A strict-correlation bound on the ground state of four electrons hopping on 8 sites of a triangular lattice

A finite lattice model has four spin-polarized electrons, at most one per site. Along two unit vectors at 60°, the sites are A (3,0), B (1,1), C (2,1), D (3,1), E (1,2), F (2,2), G (0,3), H (1,3):

     A
  B C D
   E F
  G H

The softened Coulomb pair energy 240/(r + 1) is rounded to w = 120, 88, 80, 66, 60 at squared distances r² = 1, 3, 4, 7, 9. An attraction −w to H (−170 on the site itself) gives the rounded site energies v = A −66, B −80, C −88, D −80, E −120, F −120, G −120, H −170. With n_i counting the particles on site i, the Hamiltonian is Ĥ = T + Σ v_i n_i + W, where W is the total repulsion and T hops with amplitude −t = −20 along the bonds AC, AD, BC, BE, CD, CE, CF, DF, EF, EG, EH, FH, GH. E₀ is its lowest eigenvalue.

Bounds are rounded outwards (lower ones down, upper ones up). Gaps come from the printed numbers.

The pair energies are
   B   C   D   E   F   G   H
A 88 120 120  80  88  60  66
B    120  80 120  88  88  80
C        120 120 120  80  88
D             88 120  66  80
E                120 120 120
F                     88 120
G                        120

Upper bounds. Without hopping, the best configuration (list of occupied sites) is BDGH, with repulsion 80 + 88 + 80 + 66 + 80 + 120 = 514 and site energy −450, so E₀ ≤ 64. A trial vector from diagonalizing 70 states gives E₀ ≤ −6.27, with ⟨n⟩ = A 0.51, B 0.59, C 0.23, D 0.40, E 0.22, F 0.20, G 0.95, H 0.90. Gaps are relative to the 70.27 that hopping gains.

Lower bounds. For any potential u, Ĥ = (T + Σ (v_i + u_i) n_i) + (W − Σ u_i n_i). The first part describes free fermions, and is at least the sum of its lowest filled levels, which are rounded down here. The second is classical, and is at least its minimum over the 70 configurations.
1. Take u = 0. The filled levels sum to −199.34 − 148.53 − 124.72 − 102.84 = −575.43. The classical minimum is 500, at ABFG. So E₀ ≥ −75.43 (gap 98%).
2. Take u = −v, which leaves bare hopping. The filled levels sum to −72.04 − 34.65 − 13.21 + 0.00 = −119.90. The classical minimum is 514 − 450 = 64, at BDGH. So E₀ ≥ −55.90 (gap 71%).
3. Take the mean field of the trial occupations, Σ_{j≠i} w_ij ⟨n_j⟩, rounded and shifted: u = (0, 25, 107, 35, 141, 111, 0, 19). The filled levels sum to −167.81 − 111.46 − 91.05 − 64.14 = −434.46. The classical minimum is 648 − 359 = 289, at ACEF (tied with CEFG). So E₀ ≥ −145.46 (gap 198%).
4. Maximize over u, which is Kohn–Sham theory with the strictly correlated functional, and round: u = (0, 37, 71, 14, 101, 77, 47, 85). The filled levels sum to −122.13 − 99.48 − 63.72 − 60.77 = −346.10. The classical minimum is 554 − 223 = 331, at ABEH (tied with ABFH, ACGH, AEFG, AEFH, BDEH and BDGH). So E₀ ≥ −15.10 (gap 13%).

Before u is rounded, mixtures of the free ground states and of the classical minima share one density, A 0.55, B 0.55, C 0.24, D 0.45, E 0.25, F 0.31, G 0.86, H 0.79 (uncertified). The determinant of the filled levels is itself a trial state, with energy at most −0.2. The gap of 8.83 has two sources: the trial vector lies 2.59 above step 4's sum of levels and 6.24 above its classical minimum. Eight of the vector's likeliest configurations are
configuration | repulsion W | Σu | W − Σu above its minimum | probability
BDGH | 80 + 88 + 80 + 66 + 80 + 120 = 514 | 183 | 0 | 0.211
ABGH | 88 + 60 + 66 + 88 + 80 + 120 = 502 | 169 | 2 | 0.198
ACGH | 120 + 60 + 66 + 80 + 88 + 120 = 534 | 203 | 0 | 0.092
AEGH | 80 + 60 + 66 + 120 + 120 + 120 = 566 | 233 | 2 | 0.083
DEGH | 88 + 66 + 80 + 120 + 120 + 120 = 594 | 247 | 16 | 0.057
CDGH | 120 + 80 + 88 + 66 + 80 + 120 = 554 | 217 | 6 | 0.054
AFGH | 88 + 60 + 66 + 88 + 120 + 120 = 542 | 209 | 2 | 0.051
BCGH | 120 + 88 + 80 + 80 + 88 + 120 = 576 | 240 | 5 | 0.047

Changing the hopping, with u optimized anew and each gap relative to that hopping's gain:
t | E₀ ≥, with u = 0 | E₀ ≥, best u | E₀ ≤ | gap
2 | −30.5 | 61.00 | 62.07 | 55%
8 | −37.7 | 40.96 | 45.54 | 25%
20 | −75.5 | −15.10 | −6.27 | 13%
80 | −405.2 | −357.11 | −338.85 | 4.5%
200 | −1118.5 | −1071.70 | −1051.33 | 1.8%